Which orbitals need the T2′ condition

Example 1: chloramine with its N–Cl bond stretched to 3.10 Å, in 6-31G*

Chloramine (ClH₂N, SMILES NCl), with its N–Cl bond stretched from 1.75 to 3.10 Å. Its nuclei are fixed at these points, in Å:
N 1.996 0.195 0
Cl −1.095 −0.044 0
H3 2.325 −0.304 0.823
H4 2.325 −0.304 −0.823
We keep 14 electrons in 30 localized RHF/6-31G* orbitals, and freeze 12 core electrons. Filled in Hartree–Fock: 1 = sp(N), 2 = σ(N–Cl), 3 = σ(N–H3), 4 = σ(N–H4), 5 = s(Cl), 6 = pz(Cl), 7 = p(Cl). Empty: 8 = σ*(N–Cl), 9 = σ*(N–H3), 10 = σ*(N–H4). Outer (empty, and beyond the valence shells): 11–19 = s, px, py, pz, dxy, dyz, dz², dxz, dx²−y² on N; 20–28 = s, px, py, pz, dxy, dyz, dz², dxz, dx²−y² on Cl; 29 = s on H3; 30 = s on H4.

H is the Hamiltonian in these orbitals, defined by its integrals rounded to doubles, and E₀ is its lowest singlet energy, in this finite basis and not the continuum. Energies are in millihartree, measured from the Hartree–Fock energy, rounded to −514.87276 hartree. Hartree–Fock means the solution that our iterations reach, which need not be the lowest. Bounds are proved, rounding errors included, and other numbers are only computed. The bounds are rounded outwards, and the windows between them come from the printed numbers, as do percentages. A solve can stop short of its optimum, usually by under 0.1 millihartree, so two solves of the same program can differ slightly.

A lower bound L comes from a semidefinite program that writes H − L as a sum of squares, plus terms that vanish at this electron number and spin. The P, Q and G conditions supply the squares O†O in which O is a sum of terms a_p a_q (P), of terms a†_p a†_q (Q), or of terms a†_p a_q and a constant (G). The T2′ condition supplies (C + u)†(C + u) + (C + v)(C + v)†, whose three-body parts cancel. Here C is a sum of cubic terms a†_p a_q a_r, and u and v are sums of single annihilators. We use the doublet part of T2′, in which C has spin ½ and is a sum of terms E_pq a_r, where E_pq = a†_p↑ a_q↑ + a†_p↓ a_q↓. The dual program minimizes the energy over one- and two-electron density matrices that give the vanishing terms a zero mean and no allowed square a negative one. No real state need have these relaxed density matrices. A square's mean is a quadratic form in its coefficients, so each condition says that this form's matrix has no negative eigenvalue. To write it, we normal-order the terms with respect to Hartree–Fock, and count distinct products of spin-orbital operators as orthonormal.

An upper bound comes from a trial state, for which we try two or more choices of orbitals and starting point, suggested by a rough solve with T2′, and keep the most promising. Apart from the bound, we compute the state's second-order perturbation correction, from a random sample of its terms if there are too many to sum.

A selected-CI trial state of about 2 million determinants in atom-centred orbitals gives E₀ ≤ −409.5, and second-order perturbation theory would lower its energy by 1.7. P, Q and G give E₀ ≥ −514.1, so the window between the bounds is 104.6 wide.

The whole T2′ matrix has rows for 30³ = 27000 index triples pqr. It gives E₀ ≥ −418.3, a window of 8.8. To see which orbitals it needs, we now allow only the triples with at least two indices in a set A, and let u and v range over all orbitals. Each round tries adding each group of orbitals to A, and also loosening the rule so that a triple needs one index fewer in A, and keeps the change that gains most per new triple. Where two tries are the same up to symmetry, we may solve just one. We stop once we have 94% of the whole matrix's gain or 70% of its triples, or when only one group is left. A group's change in occupation is the sum of |occupation − Hartree–Fock occupation| over its orbitals.
group | orbitals | change in occupation in the trial state | in the relaxed density matrices of P, Q and G
sp(N) | 1 | 0.061 | 0.120
σ(N–Cl) | 2, 8 | 1.431 | 1.395
N–H bonds | 3, 4, 9, 10 | 0.133 | 0.178
s(Cl) | 5 | 0.027 | 0.036
pz(Cl) | 6 | 0.032 | 0.226
p(Cl) | 7 | 0.033 | 0.251
outer s(N) | 11 | 0.007 | 0.008
outer p(N) | 12–14 | 0.029 | 0.036
outer d(N) | 15–19 | 0.022 | 0.031
outer s(Cl) | 20 | 0.008 | 0.012
outer p(Cl) | 21–23 | 0.036 | 0.050
outer d(Cl) | 24–28 | 0.057 | 0.088
outer(H3) | 29 | 0.003 | 0.004
outer(H4) | 30 | 0.003 | 0.004

Before trying a change, we find the lowest and the fifth-lowest eigenvalue of the enlarged T2′ matrix at the present relaxed density matrices, in thousandths. A negative eigenvalue is a violation, and any above −0.05 is shown as 0.

Round 1, with A empty.
change | new triples | lowest eigenvalue | fifth
sp(N) | 88 | 0 | 0
σ(N–Cl) | 344 | −0.7 | 0
N–H bonds | 1312 | −7.3 | −4.7
s(Cl) | 88 | −7.6 | 0
pz(Cl) | 88 | −2.9 | 0
p(Cl) | 88 | −2.5 | 0
outer s(N) | 88 | 0 | 0
outer p(N) | 756 | 0 | 0
outer d(N) | 2000 | −1.1 | −0.9
outer s(Cl) | 88 | 0 | 0
outer p(Cl) | 756 | 0 | 0
outer d(Cl) | 2000 | −3.2 | −2.8
outer(H3) | 88 | 0 | 0
outer(H4) | 88 | 0 | 0
Gains (here and below, from the unrounded bounds), largest first: outer d(Cl) 4.0, N–H bonds 2.8, outer d(N) 0.68, s(Cl) 0.23, p(Cl) 0.04, pz(Cl) 0.03, sp(N) 0.00, σ(N–Cl) 0.00, outer s(N) 0.00, outer p(N) 0.00, outer s(Cl) 0.00, outer p(Cl) 0.00, outer(H3) 0.00, outer(H4) 0.00.
We add s(Cl), which allows 1³ + 3·1²·29 = 88 triples and gives E₀ ≥ −513.9, a window of 104.4.

Round 2, with A = {5}.
change | new triples | lowest eigenvalue | fifth
sp(N) | 256 | −3.1 | 0
σ(N–Cl) | 668 | −6.5 | −2.6
N–H bonds | 1912 | −7.5 | −4.9
pz(Cl) | 256 | −4.1 | −0.7
p(Cl) | 256 | −4.0 | −0.8
outer s(N) | 256 | −0.5 | 0
outer p(N) | 1224 | −0.8 | 0
outer d(N) | 2720 | −1.4 | −1.0
outer s(Cl) | 256 | −1.4 | 0
outer p(Cl) | 1224 | −1.6 | −0.8
outer d(Cl) | 2720 | −7.8 | −3.8
outer(H3) | 256 | −0.4 | 0
outer(H4) | 256 | −0.4 | 0
looser rule | 2523 | −16.3 | −6.6
Gains, largest first: outer d(Cl) 14.7, looser rule 5.7, N–H bonds 3.1, outer d(N) 0.80, σ(N–Cl) 0.67, outer p(Cl) 0.44, p(Cl) 0.23, pz(Cl) 0.22, sp(N) 0.12, outer s(Cl) 0.10, outer p(N) 0.06, outer s(N) 0.04, outer(H3) 0.04, outer(H4) 0.04.
We add outer d(Cl), which allows 6³ + 3·6²·24 = 2808 triples and gives E₀ ≥ −499.2, a window of 89.7.

Round 3, with A = {5, 24–28}.
change | new triples | lowest eigenvalue | fifth
sp(N) | 916 | −2.1 | −0.5
σ(N–Cl) | 1928 | −7.7 | −3.2
N–H bonds | 4192 | −8.6 | −6.0
pz(Cl) | 916 | −4.0 | −1.4
p(Cl) | 916 | −4.1 | −1.4
outer s(N) | 916 | −0.2 | −0.2
outer p(N) | 3024 | −1.0 | −0.9
outer d(N) | 5420 | −1.1 | −1.0
outer s(Cl) | 916 | −2.8 | −1.6
outer p(Cl) | 3024 | −4.2 | −1.9
outer(H3) | 916 | −0.1 | −0.1
outer(H4) | 916 | −0.1 | −0.1
looser rule | 10368 | −17.6 | −7.7
Gains, largest first: looser rule 23.7, outer p(Cl) 6.8, σ(N–Cl) 4.7, outer s(Cl) 3.8, N–H bonds 3.6, p(Cl) 2.9, pz(Cl) 2.8, outer d(N) 1.0, outer p(N) 0.62, sp(N) 0.41, outer s(N) 0.12, outer(H3) 0.05, outer(H4) 0.05.
We add outer s(Cl), which allows 7³ + 3·7²·23 = 3724 triples and gives E₀ ≥ −495.4, a window of 85.9.

Round 4, with A = {5, 20, 24–28}.
change | new triples | lowest eigenvalue | fifth
sp(N) | 1012 | −3.0 | −0.7
σ(N–Cl) | 2108 | −8.8 | −4.0
N–H bonds | 4504 | −9.0 | −6.3
pz(Cl) | 1012 | −4.5 | −1.4
p(Cl) | 1012 | −4.6 | −1.4
outer s(N) | 1012 | −0.3 | −0.2
outer p(N) | 3276 | −1.1 | −0.9
outer d(N) | 5780 | −1.2 | −1.0
outer p(Cl) | 3276 | −5.3 | −1.5
outer(H3) | 1012 | −0.2 | −0.1
outer(H4) | 1012 | −0.2 | −0.1
looser rule | 11109 | −18.6 | −8.0
Gains, largest first: looser rule 24.3, σ(N–Cl) 5.6, outer p(Cl) 5.4, N–H bonds 4.0, p(Cl) 3.5, pz(Cl) 3.4, outer d(N) 1.1, outer p(N) 0.87, sp(N) 0.57, outer s(N) 0.19, outer(H3) 0.06, outer(H4) 0.06.
We add p(Cl), which allows 8³ + 3·8²·22 = 4736 triples and gives E₀ ≥ −491.9, a window of 82.4.

Round 5, with A = {5, 7, 20, 24–28}.
change | new triples | lowest eigenvalue | fifth
sp(N) | 1096 | −3.4 | −1.2
σ(N–Cl) | 2264 | −10.0 | −4.4
N–H bonds | 4768 | −9.7 | −6.9
pz(Cl) | 1096 | −5.6 | −2.0
outer s(N) | 1096 | −0.6 | −0.3
outer p(N) | 3492 | −2.0 | −1.5
outer d(N) | 6080 | −1.9 | −1.4
outer p(Cl) | 3492 | −5.4 | −1.9
outer(H3) | 1096 | −0.5 | −0.2
outer(H4) | 1096 | −0.5 | −0.2
looser rule | 11616 | −17.3 | −8.3
Gains, largest first: looser rule 22.7, σ(N–Cl) 10.5, pz(Cl) 8.7, outer p(Cl) 7.1, N–H bonds 4.6, outer p(N) 1.5, outer d(N) 1.3, sp(N) 0.68, outer s(N) 0.22, outer(H3) 0.10, outer(H4) 0.10.
We add pz(Cl), which allows 9³ + 3·9²·21 = 5832 triples and gives E₀ ≥ −483.2, a window of 73.7.

Round 6, with A = {5–7, 20, 24–28}.
change | new triples | lowest eigenvalue | fifth
sp(N) | 1168 | −3.5 | −1.4
σ(N–Cl) | 2396 | −9.0 | −6.3
N–H bonds | 4984 | −11.5 | −7.7
outer s(N) | 1168 | −0.7 | −0.4
outer p(N) | 3672 | −2.2 | −1.5
outer d(N) | 6320 | −2.7 | −1.5
outer p(Cl) | 3672 | −3.9 | −2.0
outer(H3) | 1168 | −0.6 | −0.4
outer(H4) | 1168 | −0.6 | −0.4
looser rule | 11907 | −13.4 | −8.4
Gains, largest first: looser rule 16.5, σ(N–Cl) 15.1, outer p(Cl) 7.5, N–H bonds 5.6, outer p(N) 2.1, outer d(N) 1.7, sp(N) 0.92, outer s(N) 0.31, outer(H3) 0.16, outer(H4) 0.16.
We add σ(N–Cl), which allows 11³ + 3·11²·19 = 8228 triples and gives E₀ ≥ −468.1, a window of 58.6.

Round 7, with A = {2, 5–8, 20, 24–28}.
change | new triples | lowest eigenvalue | fifth
sp(N) | 1276 | −8.4 | −3.8
N–H bonds | 5272 | −16.3 | −10.9
outer s(N) | 1276 | −1.1 | −0.5
outer p(N) | 3924 | −3.6 | −2.1
outer d(N) | 6620 | −8.0 | −2.1
outer p(Cl) | 3924 | −2.6 | −1.3
outer(H3) | 1276 | −0.6 | −0.3
outer(H4) | 1276 | −0.6 | −0.3
looser rule | 11913 | −14.8 | −7.9
Gains, largest first: N–H bonds 17.4, looser rule 11.7, outer d(N) 5.8, outer p(Cl) 2.5, sp(N) 2.4, outer p(N) 1.8, outer s(N) 0.40, outer(H3) 0.18, outer(H4) 0.18.
We add N–H bonds, which allows 15³ + 3·15²·15 = 13500 triples and gives E₀ ≥ −450.6, a window of 41.1.

Round 8, with A = {2–10, 20, 24–28}.
change | new triples | lowest eigenvalue | fifth
sp(N) | 1348 | −5.6 | −3.4
outer s(N) | 1348 | −1.2 | −0.7
outer p(N) | 3996 | −3.3 | −1.9
outer d(N) | 6500 | −4.9 | −2.2
outer p(Cl) | 3996 | −1.9 | −1.0
outer(H3) | 1348 | −0.9 | −0.3
outer(H4) | 1348 | −0.9 | −0.3
looser rule | 10125 | −7.0 | −4.2
Gains, largest first: looser rule 23.8, sp(N) 23.7, outer d(N) 15.8, outer p(N) 8.1, outer p(Cl) 3.2, outer s(N) 2.7, outer(H3) 0.97, outer(H4) 0.97.
We add sp(N), which allows 16³ + 3·16²·14 = 14848 triples and gives E₀ ≥ −426.9, a window of 17.4.

Round 9, with A = {1–10, 20, 24–28}.
change | new triples | lowest eigenvalue | fifth
outer s(N) | 1336 | −0.9 | −0.4
outer p(N) | 3924 | −1.4 | −0.8
outer d(N) | 6320 | −1.6 | −0.9
outer p(Cl) | 3924 | −1.5 | −0.6
outer(H3) | 1336 | −0.8 | −0.2
outer(H4) | 1336 | −0.8 | −0.2
looser rule | 9408 | −2.7 | −1.5
Gains, largest first: looser rule 8.0, outer d(N) 4.2, outer p(N) 3.5, outer p(Cl) 2.5, outer s(N) 1.7, outer(H3) 0.85, outer(H4) 0.85.
We add outer s(N), which allows 17³ + 3·17²·13 = 16184 triples and gives E₀ ≥ −425.2, a window of 15.7.

Round 10, with A = {1–11, 20, 24–28}.
change | new triples | lowest eigenvalue | fifth
outer p(N) | 3816 | −0.7 | −0.6
outer d(N) | 6080 | −1.5 | −0.9
outer p(Cl) | 3816 | −1.4 | −0.5
outer(H3) | 1312 | −0.8 | −0.2
outer(H4) | 1312 | −0.8 | −0.2
looser rule | 8619 | −2.4 | −1.2
Gains, largest first: looser rule 6.4, outer d(N) 3.7, outer p(N) 2.3, outer p(Cl) 2.3, outer(H3) 0.82, outer(H4) 0.82.
We loosen the rule to at least one index in A, which allows 30³ − 13³ = 24803 triples and gives E₀ ≥ −418.8, a window of 9.3.

So 92% of the triples gain 95.3 of the possible 95.8, or 99%.

Example 2: MgCl⁺ at 2.75 Å (singlet), in 6-31G*

The definitions and methods carry over from above, with every symbol now referring to this example.

MgCl⁺, with its nuclei 2.75 Å apart along z. We keep 8 electrons in 26 localized RHF/6-31G* orbitals, and freeze 20 core electrons. Filled in Hartree–Fock: 1 = σ(Mg–Cl), 2 = s(Cl), 3 = px(Cl), 4 = py(Cl). Empty: 5 = sp(Mg), 6 = px(Mg), 7 = py(Mg), 8 = σ*(Mg–Cl). Outer (empty, and beyond the valence shells): 9–17 = s, px, py, pz, dxy, dyz, dz², dxz, dx²−y² on Mg; 18–26 = s, px, py, pz, dxy, dyz, dz², dxz, dx²−y² on Cl.

Energies are in millihartree, measured from the Hartree–Fock energy, rounded to −658.80746 hartree.

A selected-CI trial state of about 1 million determinants in natural orbitals gives E₀ ≤ −167.4, and second-order perturbation theory would lower its energy by less than 0.01. P, Q and G give E₀ ≥ −211.6, so the window between the bounds is 44.2 wide.

The whole T2′ matrix has rows for 26³ = 17576 index triples pqr. It gives E₀ ≥ −168.9, a window of 1.5. To see which orbitals it needs, we now allow only the triples with all three indices in a set A, and let u and v range over all orbitals. Each round tries adding each group of orbitals to A, and keeps the change that gains most.
group | orbitals | change in occupation in the trial state | in the relaxed density matrices of P, Q and G
σ(Mg–Cl) | 1, 8 | 0.208 | 0.320
filled(Cl) | 2–4 | 0.122 | 0.262
empty(Mg) | 5–7 | 0.035 | 0.083
outer s(Mg) | 9 | 0.003 | 0.004
outer p(Mg) | 10–12 | 0.002 | 0.003
outer d(Mg) | 13–17 | 0.007 | 0.009
outer s(Cl) | 18 | 0.006 | 0.008
outer p(Cl) | 19–21 | 0.031 | 0.038
outer d(Cl) | 22–26 | 0.058 | 0.084

We also find the excess pair energy: how much lower the relaxed density matrices put the mean of H's double excitations ij → ab, from occupied to empty orbitals, than the trial state does. It counts the excitations whose four indices would contain an allowed triple for the first time. We leave it out where it is negligible for every change, and altogether if the relaxed one-electron density matrix, with either none or all of the triples, is far from the trial state's.

We start with σ(Mg–Cl) and filled(Cl), where the trial state changes the occupations most. That allows 5³ = 125 triples and gives E₀ ≥ −211.2, a window of 43.8.

Round 1, with A = {1–4, 8}.
change | new triples | lowest eigenvalue | fifth | excess pair energy
empty(Mg) | 387 | −3.6 | −0.2 | 1.8
outer s(Mg) | 91 | −0.2 | 0 | 0.1
outer p(Mg) | 387 | −0.2 | 0 | 0.4
outer d(Mg) | 875 | −0.7 | 0 | 1.0
outer s(Cl) | 91 | −0.7 | 0 | 1.9
outer p(Cl) | 387 | −2.8 | −0.2 | 5.7
outer d(Cl) | 875 | −14.2 | −5.7 | 27.5
Gains (here and below, from the unrounded bounds), largest first: outer d(Cl) 12.4, empty(Mg) 0.44, outer p(Cl) 0.22, outer d(Mg) 0.08, outer s(Cl) 0.08, outer p(Mg) 0.03, outer s(Mg) 0.02.
We add outer d(Cl), which allows 10³ = 1000 triples and gives E₀ ≥ −198.8, a window of 31.4.

Round 2, with A = {1–4, 8, 22–26}.
change | new triples | lowest eigenvalue | fifth | excess pair energy
empty(Mg) | 1197 | −3.1 | −1.5 | 1.2
outer s(Mg) | 331 | −0.2 | −0.1 | 0.1
outer p(Mg) | 1197 | −0.4 | −0.1 | 0.3
outer d(Mg) | 2375 | −1.0 | −0.6 | 0.7
outer s(Cl) | 331 | −1.3 | −0.3 | 2.9
outer p(Cl) | 1197 | −7.2 | −2.4 | 4.2
Gains, largest first: outer p(Cl) 10.7, empty(Mg) 3.6, outer d(Mg) 2.1, outer s(Cl) 1.2, outer p(Mg) 0.72, outer s(Mg) 0.25.
We add outer p(Cl), which allows 13³ = 2197 triples and gives E₀ ≥ −188.0, a window of 20.6.

Round 3, with A = {1–4, 8, 19–26}.
change | new triples | lowest eigenvalue | fifth | excess pair energy
empty(Mg) | 1899 | −4.1 | −1.8 | 1.3
outer s(Mg) | 547 | −0.3 | −0.2 | 0.1
outer p(Mg) | 1899 | −0.5 | −0.2 | 0.4
outer d(Mg) | 3635 | −1.3 | −0.7 | 1.0
outer s(Cl) | 547 | −2.9 | −1.0 | 1.4
Gains, largest first: empty(Mg) 5.8, outer s(Cl) 4.1, outer d(Mg) 3.6, outer p(Mg) 1.2, outer s(Mg) 0.57.
We add empty(Mg), which allows 16³ = 4096 triples and gives E₀ ≥ −182.2, a window of 14.8.

Round 4, with A = {1–8, 19–26}.
change | new triples | lowest eigenvalue | fifth | excess pair energy
outer s(Mg) | 817 | −0.5 | −0.2 | 0.2
outer p(Mg) | 2763 | −0.5 | −0.4 | 0.4
outer d(Mg) | 5165 | −1.5 | −0.8 | 0.9
outer s(Cl) | 817 | −3.2 | −1.2 | 1.3
Gains, largest first: outer s(Cl) 5.5, outer d(Mg) 4.3, outer p(Mg) 1.4, outer s(Mg) 0.73.
We add outer s(Cl), which allows 17³ = 4913 triples and gives E₀ ≥ −176.7, a window of 9.3.

Round 5, with A = {1–8, 18–26}.
change | new triples | lowest eigenvalue | fifth | excess pair energy
outer s(Mg) | 919 | −0.5 | −0.2 | 0.1
outer p(Mg) | 3087 | −0.6 | −0.3 | 0.3
outer d(Mg) | 5735 | −1.9 | −0.8 | 0.8
Gains, largest first: outer d(Mg) 4.9, outer p(Mg) 1.4, outer s(Mg) 0.75.
We add outer d(Mg), which allows 22³ = 10648 triples and gives E₀ ≥ −171.8, a window of 4.4.

Round 6, with A = {1–8, 13–26}.
change | new triples | lowest eigenvalue | fifth | excess pair energy
outer s(Mg) | 1519 | −0.5 | −0.2 | 0.1
outer p(Mg) | 4977 | −0.7 | −0.4 | 0.1
Gains, largest first: outer p(Mg) 1.7, outer s(Mg) 0.87.
We add outer p(Mg), which allows 25³ = 15625 triples and gives E₀ ≥ −170.1, a window of 2.7.

So 89% of the triples gain 41.5 of the possible 42.7, or 97%.

Example 3: the sulfonium ion with its S–H2, S–H3 and S–H4 bonds stretched to 2.50 Å, in 6-31G*

The definitions and methods carry over from above, with every symbol now referring to this example.

The sulfonium ion (H₃S⁺, SMILES [SH3+]), with its S–H2, S–H3 and S–H4 bonds stretched from 1.36 to 2.50 Å. Its nuclei are fixed at these points, in Å:
S 0 0.213 0
H2 −1.053 −1.134 −1.824
H3 2.106 −1.134 0
H4 −1.053 −1.134 1.824
We keep 8 electrons in 19 localized RHF/6-31G* orbitals, and freeze 10 core electrons. Filled in Hartree–Fock: 1 = s(S), 2 = σ(S–H2), 3 = σ(S–H3), 4 = σ(S–H4). Empty: 5 = σ*(S–H2), 6 = σ*(S–H3), 7 = σ*(S–H4). Outer (empty, and beyond the valence shells): 8–16 = s, px, py, pz, dxy, dyz, dz², dxz, dx²−y² on S; 17 = s on H2; 18 = s on H3; 19 = s on H4.

Energies are in millihartree, measured from the Hartree–Fock energy, rounded to −398.46696 hartree.

A selected-CI trial state of about 1 million determinants in natural orbitals gives E₀ ≤ −307.2, and second-order perturbation theory would lower its energy by 0.04. P, Q and G give E₀ ≥ −360.1, so the window between the bounds is 52.9 wide.

The whole T2′ matrix has rows for 19³ = 6859 index triples pqr. It gives E₀ ≥ −310.9, a window of 3.7. To see which orbitals it needs, we now allow only the triples with at least two indices in a set A, and let u and v range over all orbitals. Each round tries adding each group of orbitals to A, and also loosening the rule so that a triple needs one index fewer in A, and keeps the change that gains most per new triple. Where two tries are the same up to symmetry, we may solve just one.
group | orbitals | change in occupation in the trial state | in the relaxed density matrices of P, Q and G
s(S) | 1 | 0.062 | 0.073
σ(S–H2) | 2, 5 | 0.784 | 0.776
σ(S–H3) | 3, 6 | 0.784 | 0.776
σ(S–H4) | 4, 7 | 0.784 | 0.776
outer s(S) | 8 | 0.007 | 0.009
outer p(S) | 9–11 | 0.039 | 0.045
outer d(S) | 12–16 | 0.047 | 0.068
outer(H2) | 17 | 0.003 | 0.003
outer(H3) | 18 | 0.003 | 0.003
outer(H4) | 19 | 0.003 | 0.003

We also find the excess pair energy: how much lower the relaxed density matrices put the mean of H's double excitations ij → ab, from occupied to empty orbitals, than the trial state does. It counts the excitations whose four indices would contain an allowed triple for the first time. We leave it out where it is negligible for every change, and altogether if the relaxed one-electron density matrix, with either none or all of the triples, is far from the trial state's.

Round 1, with A empty.
change | new triples | lowest eigenvalue | fifth | excess pair energy
s(S) | 55 | 0 | 0 | 9.3
σ(S–H2) | 212 | −35.8 | −16.7 | 12.6
σ(S–H3) | 212 | −35.8 | −16.7 | 12.6
σ(S–H4) | 212 | −35.8 | −16.7 | 12.6
outer s(S) | 55 | 0 | 0 | 0.6
outer p(S) | 459 | 0 | 0 | 1.0
outer d(S) | 1175 | −1.8 | −1.7 | 16.4
outer(H2) | 55 | 0 | 0 | 0.0
outer(H3) | 55 | 0 | 0 | 0.0
outer(H4) | 55 | 0 | 0 | 0.0
Gains (here and below, from the unrounded bounds), largest first: σ(S–H3) 1.0, σ(S–H2) 1.0, σ(S–H4) 1.0, outer d(S) 0.91, s(S) 0.00, outer s(S) 0.00, outer p(S) 0.00, outer(H2) 0.00, outer(H3) 0.00, outer(H4) 0.00.
We add σ(S–H3), which allows 2³ + 3·2²·17 = 212 triples and gives E₀ ≥ −359.1, a window of 51.9.

Round 2, with A = {3, 6}.
change | new triples | lowest eigenvalue | fifth | excess pair energy
s(S) | 247 | −7.2 | −3.8 | 13.2
σ(S–H2) | 572 | −42.5 | −19.9 | 13.8
σ(S–H4) | 572 | −42.5 | −19.9 | 13.8
outer s(S) | 247 | −0.9 | −0.2 | 0.9
outer p(S) | 963 | −3.8 | −1.8 | 1.5
outer d(S) | 1895 | −13.5 | −4.8 | 19.9
outer(H2) | 247 | −1.0 | 0 | 0.1
outer(H3) | 247 | −0.7 | −0.3 | 0.1
outer(H4) | 247 | −1.0 | −0.1 | 0.1
looser rule | 1734 | −30.4 | −18.4 | 9.3
Gains, largest first: looser rule 8.4, outer d(S) 6.9, σ(S–H2) 3.4, σ(S–H4) 3.4, s(S) 1.9, outer p(S) 0.58, outer s(S) 0.07, outer(H2) 0.04, outer(H3) 0.04, outer(H4) 0.04.
We add s(S), which allows 3³ + 3·3²·16 = 459 triples and gives E₀ ≥ −357.2, a window of 50.0.

Round 3, with A = {1, 3, 6}.
change | new triples | lowest eigenvalue | fifth | excess pair energy
σ(S–H2) | 716 | −44.7 | −23.9 | 14.5
σ(S–H4) | 716 | −44.7 | −23.9 | 14.5
outer s(S) | 325 | −1.3 | −0.7 | 1.6
outer p(S) | 1161 | −3.8 | −2.4 | 2.9
outer d(S) | 2165 | −11.5 | −6.2 | 15.1
outer(H2) | 325 | −0.9 | −0.4 | 0.1
outer(H3) | 325 | −0.7 | −0.3 | 0.1
outer(H4) | 325 | −0.9 | −0.3 | 0.1
looser rule | 2304 | −30.8 | −19.0 | 12.9
Gains, largest first: looser rule 22.1, outer d(S) 15.7, σ(S–H2) 9.3, σ(S–H4) 9.3, outer p(S) 3.8, outer(H2) 0.49, outer(H4) 0.49, outer s(S) 0.42, outer(H3) 0.10.
We add σ(S–H2), which allows 5³ + 3·5²·14 = 1175 triples and gives E₀ ≥ −347.9, a window of 40.7.

Round 4, with A = {1–3, 5, 6}.
change | new triples | lowest eigenvalue | fifth | excess pair energy
σ(S–H4) | 932 | −30.0 | −18.1 | 13.8
outer s(S) | 445 | −1.4 | −0.8 | 1.2
outer p(S) | 1449 | −4.7 | −2.9 | 2.6
outer d(S) | 2525 | −13.3 | −6.1 | 10.4
outer(H2) | 445 | −0.5 | −0.2 | 0.1
outer(H3) | 445 | −0.5 | −0.2 | 0.1
outer(H4) | 445 | −1.0 | −0.8 | 0.1
looser rule | 2940 | −21.9 | −18.3 | 11.1
Gains, largest first: σ(S–H4) 29.6, looser rule 29.4, outer d(S) 20.6, outer p(S) 8.1, outer(H4) 1.8, outer s(S) 1.2, outer(H3) 0.14, outer(H2) 0.13.
We add σ(S–H4), which allows 7³ + 3·7²·12 = 2107 triples and gives E₀ ≥ −318.3, a window of 11.1.

Round 5, with A = {1–7}.
change | new triples | lowest eigenvalue | fifth
outer s(S) | 517 | −1.4 | −0.3
outer p(S) | 1593 | −4.0 | −0.9
outer d(S) | 2645 | −5.0 | −1.2
outer(H2) | 517 | −0.3 | −0.1
outer(H3) | 517 | −0.3 | −0.1
outer(H4) | 517 | −0.3 | −0.1
looser rule | 3024 | −6.5 | −1.3
Gains, largest first: looser rule 6.8, outer d(S) 5.9, outer p(S) 4.4, outer s(S) 1.4, outer(H2) 0.11, outer(H3) 0.11, outer(H4) 0.11.
We add outer p(S), which allows 10³ + 3·10²·9 = 3700 triples and gives E₀ ≥ −313.9, a window of 6.7.

Round 6, with A = {1–7, 9–11}.
change | new triples | lowest eigenvalue | fifth
outer s(S) | 535 | −0.3 | −0.2
outer d(S) | 2375 | −2.6 | −0.7
outer(H2) | 535 | −0.2 | 0
outer(H3) | 535 | −0.2 | 0
outer(H4) | 535 | −0.2 | −0.1
looser rule | 2430 | −2.2 | −0.7
Gains, largest first: outer d(S) 2.8, looser rule 2.7, outer s(S) 0.32, outer(H2) 0.07, outer(H3) 0.07, outer(H4) 0.07.
We add outer d(S), which allows 15³ + 3·15²·4 = 6075 triples and gives E₀ ≥ −311.1, a window of 3.9.

So 89% of the triples gain 49.0 of the possible 49.2, or 100%.